A wire network of nine cells at flux 1/4 per square

· 1 · · · ·
· 2 3 · · ·
4 4 4 5 5 6
4 4 7 · · ·
8 9 · · · ·

Equal digits mark the unit squares of one cell, and thin wires follow the cells' outlines. With f = 1/4 flux quanta per square, bound the lowest eigenvalue λ of (−i d/ds − a)², where a is the vector potential along a wire and junctions are Kirchhoff. In a superconductor, λ sets the Little–Parks shift of Tc.

Bounds are rounded outwards (lower ones down, upper ones up). Percentages come from the printed bounds.

From the picture's lower left corner, the junctions are at A(1, 4), B(2, 4), C(1, 3), D(2, 3), E(3, 3), F(5, 3), G(3, 2), H(5, 2), I(0, 1), J(1, 1), K(2, 1), L(1, 0). A ring of length P whose flux is δ from an integer costs at least (2πδ/P)². Share out each wire's kinetic energy among rings:

cells enclosed | wires | P | flux | level | share | share×level ≥
1 | AB AB′ | 4 | 1/4 | π²/64 | 1/10 | 0.0154
3 | BD BE DE | 4 | 1/4 | π²/64 | 1/10 | 0.0154
5 | EF EG FH GH | 6 | 1/2 | π²/36 | 3/10 | 0.0822
6 | FH FH′ | 4 | 1/4 | π²/64 | 1/2 | 0.0771
7 | GK GK′ | 4 | 1/4 | π²/64 | 2/5 | 0.0616
8 | IJ IL JL | 4 | 1/4 | π²/64 | 1/5 | 0.0308
9 | JK JL KL | 4 | 1/4 | π²/64 | 1/5 | 0.0308
1, 2 | AB′ AC BD CD | 6 | 1/2 | π²/36 | 1/5 | 0.0548
2, 3 | AB AC BE CD DE | 6 | 1/2 | π²/36 | 1/5 | 0.0548
4, 7 | CD CI DE EG GK IJ JK | 10 | 3/2 | π²/100 | 1/2 | 0.0493
4, 8 | CD CI DE EG GK′ IL JK JL | 12 | 3/2 | π²/144 | 1/10 | 0.0068
8, 9 | IJ IL JK KL | 6 | 1/2 | π²/36 | 1/10 | 0.0274
2, 3, 4, 5, 6 | AB AC BE CI EF FH′ GH GK′ IJ JK | 18 | 5/2 | π²/324 | 1/10 | 0.0030
2, 3, 4, 5, 9 | AB AC BE CI EF FH GH GK′ IJ JL KL | 18 | 5/2 | π²/324 | 1/10 | 0.0030
2, 4, 5, 8, 9 | AB AC BD CI DE EF FH GH GK′ IL KL | 18 | 5/2 | π²/324 | 1/10 | 0.0030
2, 3, 4, 7, 8, 9 | AB AC BE CI EG GK IL KL | 14 | 5/2 | π²/196 | 1/10 | 0.0050

No wire's shares may exceed 1 in all, and each wire collects share×level from every ring through it. The phase θ is for later.

wire | cells beside it | ℓ | θ = 2πf∫x dy | share used | cost per probability
AB | 1, 2 | 1 | 0 | 7/10 | 0.0154 + 0.0548 + 0.0030 + 0.0030 + 0.0030 + 0.0050 = 0.0842
AB′ | 1 | 3 | −π/2 | 3/10 | 0.0154 + 0.0548 = 0.0702
AC | 2 | 1 | −π/2 | 4/5 | 0.0548 + 0.0548 + 0.0030 + 0.0030 + 0.0030 + 0.0050 = 0.1236
BD | 2, 3 | 1 | −π | 2/5 | 0.0154 + 0.0548 + 0.0030 = 0.0732
BE | 3 | 2 | −3π/2 | 3/5 | 0.0154 + 0.0548 + 0.0030 + 0.0030 + 0.0050 = 0.0812
CD | 2, 4 | 1 | 0 | 1 | 0.0548 + 0.0548 + 0.0493 + 0.0068 = 0.1657
CI | 4 | 3 | 0 | 1 | 0.0493 + 0.0068 + 0.0030 + 0.0030 + 0.0030 + 0.0050 = 0.0701
DE | 3, 4 | 1 | 0 | 1 | 0.0154 + 0.0548 + 0.0493 + 0.0068 + 0.0030 = 0.1293
EF | 5 | 2 | 0 | 3/5 | 0.0822 + 0.0030 + 0.0030 + 0.0030 = 0.0912
EG | 4, 5 | 1 | −3π/2 | 1 | 0.0822 + 0.0493 + 0.0068 + 0.0050 = 0.1433
FH | 5, 6 | 1 | −5π/2 | 1 | 0.0822 + 0.0771 + 0.0030 + 0.0030 = 0.1653
FH′ | 6 | 3 | −3π | 3/5 | 0.0771 + 0.0030 = 0.0801
GH | 5 | 2 | 0 | 3/5 | 0.0822 + 0.0030 + 0.0030 + 0.0030 = 0.0912
GK | 7 | 2 | −3π/2 | 1 | 0.0616 + 0.0493 + 0.0050 = 0.1159
GK′ | 4, 7 | 2 | −π | 4/5 | 0.0616 + 0.0068 + 0.0030 + 0.0030 + 0.0030 = 0.0774
IJ | 4, 8 | 1 | 0 | 1 | 0.0308 + 0.0493 + 0.0274 + 0.0030 + 0.0030 = 0.1135
IL | 8 | 2 | 0 | 3/5 | 0.0308 + 0.0068 + 0.0274 + 0.0030 + 0.0050 = 0.0730
JK | 4, 9 | 1 | 0 | 1 | 0.0308 + 0.0493 + 0.0068 + 0.0274 + 0.0030 = 0.1173
JL | 8, 9 | 1 | −π/2 | 3/5 | 0.0308 + 0.0308 + 0.0068 + 0.0030 = 0.0714
KL | 9 | 2 | −π | 3/5 | 0.0308 + 0.0274 + 0.0030 + 0.0030 + 0.0050 = 0.0692

The cheapest wire bounds the whole, so λ ≥ 0.0692, set by KL. From above, London's trial state has constant modulus. If its phase winds (0, 0, 0, 2, 1, 0, 0, 0, 0) times around the cells, its loop currents 2πj obey Kirchhoff's equations, with lengths as resistances and winding − flux as the source:

4j₁ − j₂ = −1/4
−j₁ + 4j₂ − j₃ − j₄ = −1/4
−j₂ + 4j₃ − j₄ = −1/4
−j₂ − j₃ + 10j₄ − j₅ − 2j₇ − j₈ − j₉ = 2 − 5/4
−j₄ + 6j₅ − j₆ = 1 − 1/2
−j₅ + 4j₆ = −1/4
−2j₄ + 4j₇ = −1/4
−j₄ + 4j₈ − j₉ = −1/4
−j₄ − j₈ + 4j₉ = −1/4

Thus j ≈ (−0.08524, −0.09097, −0.07392, 0.04529, 0.08396, −0.04151, −0.03986, −0.06824, −0.06824), and Σj×(right side) ≈ 0.19294. Times 4π², over the total length 33, this gives λ ≤ 0.2309. The windings (0, 0, 0, 2, 0, 0, 0, 0, 0) give the next-lowest value, 0.2429.

Solving on each wire gives an exact count. The levels below k² number Σ⌊kℓ/π⌋ plus the negative pivots of the Hermitian matrix with diagonal Σ cot kℓ and off-diagonals −Σexp(iθ)/sin kℓ.

Here every kℓ is below π, so only the pivots count.

k | pivots, A to L | count
0.4582 | 4.25, 3.58, 2.57, 2.99, 3.67, 2.56, 2.70, 0.434, 2.26, 3.82, 1.58, 0.0017 | 0
0.4583 | 4.25, 3.57, 2.57, 2.99, 3.67, 2.56, 2.70, 0.432, 2.26, 3.82, 1.58, −0.0018 | 1

The count gives 0.209947 ≤ λ ≤ 0.210039. The rings reach 33% of that upper bound, and London's exceeds it by 9.9%.

The three methods at this and other fields:

flux f | rings' bound, best shares | λ | London's bound | windings
1/20 | 0.0159 | 0.0293 to 0.0294 | 0.0312 | (0, 0, 0, 0, 0, 0, 0, 0, 0)
1/10 | 0.0273 | 0.0485 to 0.0486 | 0.0495 | (0, 0, 0, 1, 0, 0, 0, 0, 0)
1/5 | 0.0415 | 0.159 to 0.160 | 0.188 | (0, 0, 0, 1, 1, 0, 0, 0, 0)
1/4 | 0.0742 | 0.209947 to 0.210039 | 0.231 | (0, 0, 0, 2, 1, 0, 0, 0, 0)
3/10 | 0.0708 | 0.234 to 0.235 | 0.271 | (0, 0, 0, 2, 1, 0, 0, 0, 0)
2/5 | 0.0359 | 0.261 to 0.262 | 0.377 | (0, 1, 0, 2, 1, 0, 0, 0, 1)
1/2 | 0.0768 | 0.283 to 0.284 | 0.450 | (0, 1, 0, 3, 1, 0, 0, 0, 1)